Casimir bounds for Cu₆Cr₄ as a polyhedron of 4 triangles and 6 quadrilaterals

Sites 1, 2, 4, 5, 8, 9 are Cu²⁺ (s = 1/2); sites 3, 6, 7, 10 are Cr³⁺ (s = 3/2). H = Σ J Sᵢ·Sⱼ over 18 bonds (model values, cm⁻¹):
J = 30 on 1–2, 4–5, 8–9
J = 12 on 3–6, 3–7, 6–7
J = 10 on 1–7, 1–10, 2–3, 2–10, 3–4, 4–10, 5–6, 5–10, 6–9, 7–8, 8–10, 9–10
Bound E₀, the lowest of its 16,384 energies, by splitting H into solvable pieces.

Bounds are rounded outwards (lower ones down, upper ones up). Gaps, the slack and its shares come from the printed numbers.

If H is a sum of pieces, E₀ is at least the sum of their lowest eigenvalues. S(A) sums the spins on the sites A, so S(A)² = Σ s(s+1) + 2Σ Sᵢ·Sⱼ. Two such spins of sizes a and b, coupled to c (written a ⊗ b → c), have S(A)·S(B) = [c(c+1) − a(a+1) − b(b+1)]/2. Images are under the 6 symmetries generated by (1 2)(3 7)(4 8)(5 9) and (1 4 9)(2 5 8)(3 6 7).

Minimizing each bond, E₀ ≥ −3×30×(1/2)×(1/2 + 1) − 12×10×(1/2)×(3/2 + 1) − 3×12×(3/2)×(3/2 + 1) = −352.5. That would need S₃·S(2,4,6,7) = −2×1.25 − 2×3.75 = −10, below its minimum −7.5.

A star is a site with some of its neighbours. A linear program shares the couplings among stars:
  10 S₁·S(2,7,10) ≥ −10×(1/2)×(7/2 + 1) = −22.5 [6 images]
  6 S₃·S(6,7) ≥ −6×(3/2)×(3 + 1) = −36; likewise S₆·S(3,7) and S₇·S(3,6)
  10 S₁·S₂ ≥ −10×(1/2)×(1/2 + 1) = −7.5; likewise S₄·S₅ and S₈·S₉
Pairs in several pieces get their full J: 3×10 = 30 on 1–2; 2×6 = 12 on 3–6 (and pairs equivalent by symmetry). So E₀ ≥ −6×22.5 − 3×36 − 3×7.5 = −265.5. No weights do better: ⟨Sᵢ·Sⱼ⟩ = −0.75 on 1–2, 1–7, 1–10, 2–3, 2–10, 3–4, 4–5, 4–10, 5–6, 5–10, 6–9, 7–8, 8–9, 8–10, 9–10; −3 on 3–6, 3–7, 6–7 obeys all such inequalities at this energy. But it makes S(3,6,7)² = 11.25 + 2×(−3×3) = −6.75, below its minimum 0.75.

Adding triangles:
  10 S₁·S(2,7) ≥ −10×(1/2)×(2 + 1) = −15; likewise S₂·S(1,3), S₄·S(3,5), S₅·S(4,6), S₈·S(7,9) and S₉·S(6,8)
  5 S(1,2,10)² ≥ 5×(1/2)×(3/2) = 3.75; likewise S(4,5,10)² and S(8,9,10)²
  6 S(3,6,7)² ≥ 6×(1/2)×(3/2) = 4.5
Pairs in several pieces get their full J: 3×10 = 30 on 1–2 (and pairs equivalent by symmetry). Subtract the squares' s(s+1) terms, 30×0.75 + 33×3.75 = 146.25. So E₀ ≥ −6×15 + 3×3.75 + 4.5 − 146.25 = −220.5. Bicliques such as S(1,3)·S(2,7) gain nothing.

S(A)², S(B)² and S(A)·S(B) commute, so mixed pieces are solvable too, bonded or not:
  1.1 S₁₀·S(1…9) + 2.85 S(1…9)² is least at 3/2 ⊗ 1/2 → 1: 1.1×(−1.25) + 2.85×0.75 = 0.7625
  1.1 S₁·S(2,4,7,8,9,10) + 0.1 S(2,4,7,8,9,10)² is least at 1/2 ⊗ 2 → 3/2: 1.1×(−1.5) + 0.1×6 = −1.05 [6 images]
  −3.6 S(1,8)·S(3,4,5,6) + 0.55 S(1,8)² + 0.9 S(3,4,5,6)² is least at 1 ⊗ 2 → 3: −3.6×2 + 0.55×2 + 0.9×6 = −0.7 [3 images]
  −4.7 S₁·S(3,6,8,9) + 0.6 S(3,6,8,9)² is least at 1/2 ⊗ 1 → 3/2: −4.7×0.5 + 0.6×2 = −1.15 [6 images]
  −1.5 S₁₀·S(3,6,7) + 1.05 S(3,6,7)² is least at 3/2 ⊗ 1/2 → 2: −1.5×0.75 + 1.05×0.75 = −0.3375
  −0.8 S₃·S(1,5) + 0.35 S(1,5)² is least at 3/2 ⊗ 1 → 5/2: −0.8×1.5 + 0.35×2 = −0.5 [3 images]
  7 S₁₀·S(1,2) + 8.75 S(1,2)² is least at 3/2 ⊗ 1 → 1/2: 7×(−2.5) + 8.75×2 = 0 [3 images]
Pairs in several pieces get their full J: 17.5 + 5.7 + 1.8 + 2×1.2 + 2×1.1 + 2×0.2 = 30 on 1–2; 5.7 + 1.8 + 1.2 + 2×0.2 − 0.8 − 3.6 − 4.7 = 0 on 1–3; 5.7 + 2×1.1 + 2×0.2 − 3.6 − 4.7 = 0 on 1–4; 5.7 + 0.7 + 4×0.2 − 2×3.6 = 0 on 1–5; 5.7 + 2×1.2 + 0.2 − 3.6 − 4.7 = 0 on 1–6; 5.7 + 1.8 + 1.2 + 1.1 + 0.2 = 10 on 1–7; 5.7 + 3×1.1 + 2×0.2 − 2×4.7 = 0 on 1–8; 7 + 2×1.1 + 4×0.2 = 10 on 1–10; 5.7 + 2.1 + 1.8 + 2×1.2 = 12 on 3–6; 1.1 + 2×0.2 − 1.5 = 0 on 3–10 (and pairs equivalent by symmetry). Subtract the squares' s(s+1) terms, 25.5×3.75 + 90×0.75 = 163.125. So E₀ ≥ 0.7625 − 6×1.05 − 3×0.7 − 6×1.15 − 0.3375 − 3×0.5 − 163.125 = −179.5.

Any state's mean energy bounds E₀ from above. A collinear state with 2, 4, 5, 7, 9 down frustrates 1–10, 3–6, 4–5, 8–10 and gives −2×27 − 12×7.5 + 3×7.5 + 27 = −94.5. In a coupled state Sᵢ acts as gᵢS(A) (projection theorem), with g = 1 at first. Joining A to B adds the energy K times the product S(A)·S(B), where K = Σ J gᵢgⱼ over the bonds between them:
  Align S(1,3) to 2: g = 1/4 for s = 1/2 and 3/4 for s = 3/2.
  Align S(4,7) to 2: g = 1/4 for s = 1/2 and 3/4 for s = 3/2.
  Align S(5,9) to 1: g = 1/2.
  Align S(6,10) to 3: g = 1/2.
  S(4,7) with S₈, 2 ⊗ 1/2 → 3/2: product (3.75 − 6 − 0.75)/2 = −1.5, K = 10×(3/4) = 7.5, energy −11.25; g scales by (6 − 1.5)/3.75 = 6/5 and −1/5.
  S₂ with S(4,7,8), 1/2 ⊗ 3/2 → 2: product (6 − 0.75 − 3.75)/2 = 0.75, K = 0, energy 0; g scales by (0.75 + 0.75)/6 = 1/4 and 3/4.
  S(1,3) with S(2,4,7,8), 2 ⊗ 2 → 1: product (2 − 6 − 6)/2 = −5, K = 30×(1/4)×(1/4) + 10×(1/4)×(27/40) + 10×(1/4)×(3/4) + 10×(9/40)×(3/4) + 12×(27/40)×(3/4) = 13.2, energy −66; g scales by 1/2 and 1/2.
  S(1,2,3,4,7,8) with S(6,10), 1 ⊗ 3 → 2: product (6 − 2 − 12)/2 = −4, K = 2×10×(1/8)×(1/2) + 12×(3/8)×(1/2) + 10×(9/80)×(1/2) + 12×(27/80)×(1/2) + 10×(−3/40)×(1/2) = 5.7125, energy −22.85; g scales by (2 − 4)/6 = −1/3 and 4/3.
  S(1,2,3,4,6,7,8,10) with S(5,9), 2 ⊗ 1 → 1: product (2 − 6 − 2)/2 = −3, K = 30×(−3/80)×(1/2) + 4×10×(1/2)×(2/3) + 30×(1/40)×(1/2) = 631/48, energy −39.4375.
So E₀ ≤ −11.25 − 66 − 22.85 − 39.4375 = −139.5375, with S = 1.

method | certified E₀ | relative gap to −160.12
18 bonds | ≥ −352.50 | 120%
+ 114 stars | ≥ −265.50 | 66%
+ 4 triangles | ≥ −220.50 | 38%
+ 6 bicliques | ≥ −220.50 | 38%
23 pieces as above | ≥ −179.50 | 12%
best mixed pieces found (0.3 s) | ≥ −178.44 | 11%
SDP, ⟨O†O⟩ ≥ 0 for O linear in the spins (10 moments, <0.1 s) | ≥ −240.59 | 50%
SDP, O quadratic (156 moments, 0.2 s) | ≥ −167.60 | 4.7%
collinear | ≤ −94.50 | 41%
coupled | ≤ −139.53 | 13%
diagonalization (blocks ≤ 564, 0.3 s) | −160.13 to −160.12 | 0

Uncertified ⟨Sᵢ·Sⱼ⟩, averaged over images, in one of the degenerate ground states (coupled state in brackets): −0.44 (−0.10) on 1–2, −0.80 (−0.96) on 1–7, −0.24 (−0.43) on 1–10, −1.62 (−1.32) on 3–6. The last split's slack, −160.12 + 179.5 = 19.38, divides among its pieces by how far their means in that state (from unrounded correlations) exceed their minima:
piece | mean | minimum | share with images
7 S₁₀·S(1,2) + 8.75 S(1,2)² | 2.11 | 0 | 33%
−4.7 S₁·S(3,6,8,9) + 0.6 S(3,6,8,9)² | −0.27 | −1.15 | 27%
−3.6 S(1,8)·S(3,4,5,6) + 0.55 S(1,8)² + 0.9 S(3,4,5,6)² | 0.33 | −0.7 | 16%
−1.5 S₁₀·S(3,6,7) + 1.05 S(3,6,7)² | 1.5 | −0.3375 | 9%
1.1 S₁·S(2,4,7,8,9,10) + 0.1 S(2,4,7,8,9,10)² | −0.79 | −1.05 | 8%
−0.8 S₃·S(1,5) + 0.35 S(1,5)² | −0.23 | −0.5 | 4%
1.1 S₁₀·S(1…9) + 2.85 S(1…9)² | 1.23 | 0.7625 | 2%
Rounding makes the shares total 99%.

Diagonalization finds S = 1 for the ground state. It puts other total spins, led by 0, above −156.72, so at least 3.4 cm⁻¹ higher.